A ground-state bootstrap for a spin-½ chain with XYY, ZZ and Z terms

Each site n ∈ ℤ has a spin ½, with Pauli matrices Xₙ, Yₙ, Zₙ, and

H = Σₙ [XₙYₙ₊₁Yₙ₊₂ + 0.5 (ZₙZₙ₊₁ + Zₙ)].

Without a trial state, bound ⟨ZₙZₙ₊₁⟩ and the energy per site, e, in every translation-invariant ground state.

Bounds are rounded outwards (lower ones down, upper ones up). Widths and percentages come from the printed bounds.

A ground state is stationary and no local operator A can lower its energy, so ⟨[H, A]⟩ = 0 and ⟨A†[H, A]⟩ ≥ 0. Here

[H, Xₙ] = 2i(0.5Yₙ + 0.5Zₙ₋₁Yₙ + 0.5YₙZₙ₊₁ − Xₙ₋₂Yₙ₋₁Zₙ − Xₙ₋₁ZₙYₙ₊₁),
[H, Yₙ] = 2i(−0.5Xₙ − 0.5Zₙ₋₁Xₙ − 0.5XₙZₙ₊₁ + ZₙYₙ₊₁Yₙ₊₂),
[H, Zₙ] = 2i(Xₙ₋₂Yₙ₋₁Xₙ + Xₙ₋₁XₙYₙ₊₁ − YₙYₙ₊₁Yₙ₊₂).

A semidefinite program over locally translation-invariant density matrices on four spins gives only ⟨ZₙZₙ₊₁⟩ ≤ 1. Each line adds one equation, or the real part of one inequality, rescaled and with its strings translated to the origin. It was picked for its gain and brevity, from up to 12 violated ones tried at that step. Its value at the previous optimum and the program's new bound follow. Any last steps that gained almost nothing are left out.
- A = Y₂ + iZ₁X₂: ⟨2Z₁ + 2Z₁Z₂ + Z₁Z₃ + 2X₁Y₂Y₃⟩ ≤ −1 (was 3.00), and now ⟨ZₙZₙ₊₁⟩ ≤ 0.478.
- A = 2Y₂ + 2iZ₁X₂ + Z₁Y₂: ⟨29Z₁ + 22Z₁Z₂ + 8Z₁Z₃ + 24X₁Y₂Y₃ + 4Z₁Z₂Z₃ + 8X₁Y₂Y₃Z₄ + 8Z₁X₂Y₃Y₄⟩ ≤ −12 (was −10.23), and now ⟨ZₙZₙ₊₁⟩ ≤ 0.464.

Starting afresh from e ≤ 1.192:
- A = 2X₁X₂ − iX₁Y₂ − 2iY₁X₂: ⟨19Z₁ + 15Z₁Z₂ + 4Z₁Z₃ − 4X₁X₂X₃ + 15X₁Y₂Y₃ + 6Z₁Z₂Z₃ + 4X₁Y₂Y₃Z₄⟩ ≤ −6 (was 43.75), and now e ≤ 0.075.
- A = Z₁ − 3Z₁Z₂: ⟨7X₁Y₂Y₃ − 2X₁Y₂Y₃Z₄⟩ ≤ 0 (was 3.72), and now e ≤ 0.027.
- A = X₁ − iY₁ + iY₁Z₂: ⟨3Z₁ + 4Z₁Z₂ − 2Z₁Z₃ + 4X₁X₂X₃ + 10X₁Y₂Y₃ − 2Z₁Z₂Z₃⟩ ≤ 0 (was 5.07), and now e ≤ −0.039.
No short condition was found that clearly improves ⟨ZₙZₙ₊₁⟩ ≥ −1.

The state may be averaged over complex conjugation and over the Pauli strings that commute with H, which settles many equations. With the remaining ones that fit the window (for single strings A within it), and the inequalities of all A on k adjacent spins, the bounds are as follows. Widths are those of e, relative to the estimate |e| ≈ 0.84205 from the trial state below.

spins | k | equations | ⟨ZₙZₙ₊₁⟩ | e | width / |e| | time
3 | 1 | 0 | −1 to 1 | −1.501 to −0.124 | 164% | 0.04 s
4 | 2 | 1 | −1 to 0.408 | −0.968 to −0.247 | 86% | 0.06 s
5 | 3 | 8 | −0.873 to 0.092 | −0.948 to −0.517 | 51% | 0.3 s
6 | 4 | 29 | −0.763 to −0.149 | −0.948 to −0.625 | 38% | 4 s

A matrix-product state of bond dimension 32 has ⟨ZₙZₙ₊₁⟩ = −0.6771 and proves e ≤ −0.84205. On six spins:

conditions | ⟨ZₙZₙ₊₁⟩
equations only | −1 to 1
equations, k = 1 | −1 to 0.716
equations, k = 2 | −1 to 0.293
equations, k = 3 | −0.827 to 0.054
equations, k = 4 | −0.763 to −0.149
e ≤ −0.84205 only | −0.917 to −0.432
equations, k = 4, e ≤ −0.84205 | −0.761 to −0.481

The interval from commutators, of width 0.614, is 1.3 times wider than the one from the trial energy, of width 0.485. On six spins positivity alone gives e ≥ −0.948, and commutators add nothing to these digits. Without a trial state, the best bounds are −0.763 ≤ ⟨ZₙZₙ₊₁⟩ ≤ −0.149 and −0.948 ≤ e ≤ −0.625. They come from the first table's row for six spins. The programs' certificates are not printed.